A one-dimensional mixture of three Bose gases and one Fermi gas with contact repulsion

Spinless particles fill an infinite line, with ħ = 1, total density 1 and pair potentials λc δ(x − x′). We bound the ground-state energy per particle, E, at λ = 0.05, 0.2, 0.5 and 10.

Species | Density | Mass | c with A | c with B | c with C | c with D
A (boson) | 0.2 | 1 | 4 | 2 | 4 | 3
B (boson) | 0.3 | 1 | 2 | 5 | 2 | 4
C (boson) | 0.1 | 2 | 4 | 2 | 6 | 3
D (fermion) | 0.4 | 5 | 3 | 4 | 3 | –

Bounds on E and e(γ) are rounded outwards (lower ones down, upper ones up). Gaps come from the printed numbers.

A Lieb–Liniger gas of density n, inverse mass μ and coupling g has the energy density μn³e(γ)/2, with γ = g/(μn). Here e rises from γ at weak coupling to π²/3, and is enclosed from its integral equation, at the unrounded γ. The lowest state of any symmetry is bosonic, so this is a lower bound for any set of species that share μ and g. Split H into such pieces, where the μ's of those that hold a species add to at most its 1/mass, and the g's of those that hold a pair to at most its λc. The pieces' energies add to a lower bound. Like fermions never meet, so their coupling counts as ∞.

λ | Piece | n | μ | g | γ | e(γ) ≥ | Energy
0.05 | ABCD | 1 | 0.074 | 0.1 | 1.35 | 0.8000 | 0.02960
0.05 | ACD | 0.7 | 0.022 | 0.05 | 3.25 | 1.414 | 0.00534
0.05 | AC | 0.3 | 0.31 | 0.05 | 0.538 | 0.3888 | 0.00163
0.05 | BD | 0.7 | 0.044 | 0.1 | 3.25 | 1.414 | 0.01067
0.05 | B | 0.3 | 0.882 | 0.05 | 0.189 | 0.1564 | 0.00186
0.05 | C | 0.1 | 0.094 | 0.1 | 10.6 | 2.353 | 0.00011
0.05 | D | 0.4 | 0.06 | ∞ | ∞ | 3.289 | 0.00631
So E ≥ 0.0555.
0.2 | ABCD | 1 | 0.14 | 0.4 | 2.86 | 1.313 | 0.0919
0.2 | ACD | 0.7 | 0.029 | 0.2 | 9.85 | 2.300 | 0.0114
0.2 | AC | 0.3 | 0.331 | 0.188 | 1.89 | 1.012 | 0.0045
0.2 | BD | 0.7 | 0.0308 | 0.21 | 9.74 | 2.292 | 0.0121
0.2 | A | 0.2 | 0.5 | 0.012 | 0.120 | 0.1032 | 0.0002
0.2 | B | 0.3 | 0.8292 | 0.39 | 1.57 | 0.8895 | 0.0100
0.2 | D | 0.4 | 0.0002 | ∞ | ∞ | 3.289 | 0.00002
So E ≥ 0.130. Unused coupling: AC 0.012, BD 0.19, CC 0.412.
0.5 | ABCD | 1 | 0.2 | 1 | 5.00 | 1.768 | 0.1768
0.5 | AC | 0.3 | 0.3 | 0.67 | 7.44 | 2.090 | 0.0085
0.5 | A | 0.2 | 0.5 | 0.33 | 3.30 | 1.427 | 0.0029
0.5 | B | 0.3 | 0.8 | 1.5 | 6.25 | 1.951 | 0.0211
So E ≥ 0.209. Unused coupling: AC 0.33, AD 0.5, BD 1, CC 1.33, CD 0.5.
10 | ABCD | 1 | 0.2 | 9.5 | 47.5 | 3.029 | 0.3029
10 | ABC | 0.6 | 0.3 | 4.9 | 27.2 | 2.857 | 0.0926
10 | AB | 0.5 | 0.5 | 5.56 | 22.2 | 2.773 | 0.0867
So E ≥ 0.482. Unused coupling: AA 20.04, AB 0.04, AC 25.6, AD 20.5, BB 30.04, BC 5.6, BD 30.5, CC 45.6, CD 20.5.

From above, a group of species shares one Lieb–Liniger wavefunction, with μ averaged over its particles and g over its pairs. Groups that overlap are independent, and add the mean field λc n n′ for each two of their species. Separate domains divide the line; n is then the density inside one, and its energy is weighted by its share.

λ | Group | Domain (share) | n | μ | g | γ | e(γ) ≤ | Energy
0.05 | AC | 1 (1) | 0.3 | 5/6 | 19/90 | 0.844 | 0.5606 | 0.00631
0.05 | B | 1 (1) | 0.3 | 1 | 0.25 | 0.833 | 0.5548 | 0.00749
0.05 | D | 1 (1) | 0.4 | 0.2 | ∞ | ∞ | 3.290 | 0.02106
Mean field adds 0.05100, so E ≤ 0.0859.
0.2 | A | 1 (0.45) | 4/9 | 1 | 0.8 | 1.80 | 0.9788 | 0.0193
0.2 | B | 1 (0.45) | 2/3 | 1 | 1 | 1.50 | 0.8624 | 0.0575
0.2 | C | 2 (0.55) | 2/11 | 0.5 | 1.2 | 13.2 | 2.496 | 0.0021
0.2 | D | 2 (0.55) | 8/11 | 0.2 | ∞ | ∞ | 3.290 | 0.0696
Mean field adds 0.0970, so E ≤ 0.246.
0.5 | ABC | 1 (0.59) | 60/59 | 11/12 | 119/72 | 1.77 | 0.9688 | 0.2755
0.5 | D | 2 (0.41) | 40/41 | 0.2 | ∞ | ∞ | 3.290 | 0.1253
So E ≤ 0.401.
10 | AB | 1 (0.6) | 5/6 | 1 | 34 | 40.8 | 2.991 | 0.5193
10 | C | 2 (0.1) | 1 | 0.5 | 60 | 120 | 3.183 | 0.0796
10 | D | 3 (0.3) | 4/3 | 0.2 | ∞ | ∞ | 3.290 | 0.2340
So E ≤ 0.833.

Method | λ = 0.05 | λ = 0.2 | λ = 0.5 | λ = 10
E ≥, pieces of one species (0.03 s per λ) | 0.0315 | 0.047 | 0.060 | 0.078
E ≥, pieces of up to two species (0.1 s) | 0.0447 | 0.096 | 0.150 | 0.272
E ≥, pieces of up to three species (0.2 s) | 0.0535 | 0.121 | 0.184 | 0.427
E ≥, pieces of up to four species (0.2 s) | 0.0555 | 0.130 | 0.209 | 0.482
E ≤, all independent | 0.0866 | 0.268 | 0.611 | 11.079
E ≤, one group | 1.0364 | 1.037 | 1.037 | 1.037
E ≤, all apart | 0.1474 | 0.304 | 0.466 | 0.845
E ≤, best grouping | 0.0859 | 0.246 | 0.401 | 0.833
best gap/upper bound | 35% | 47% | 48% | 42%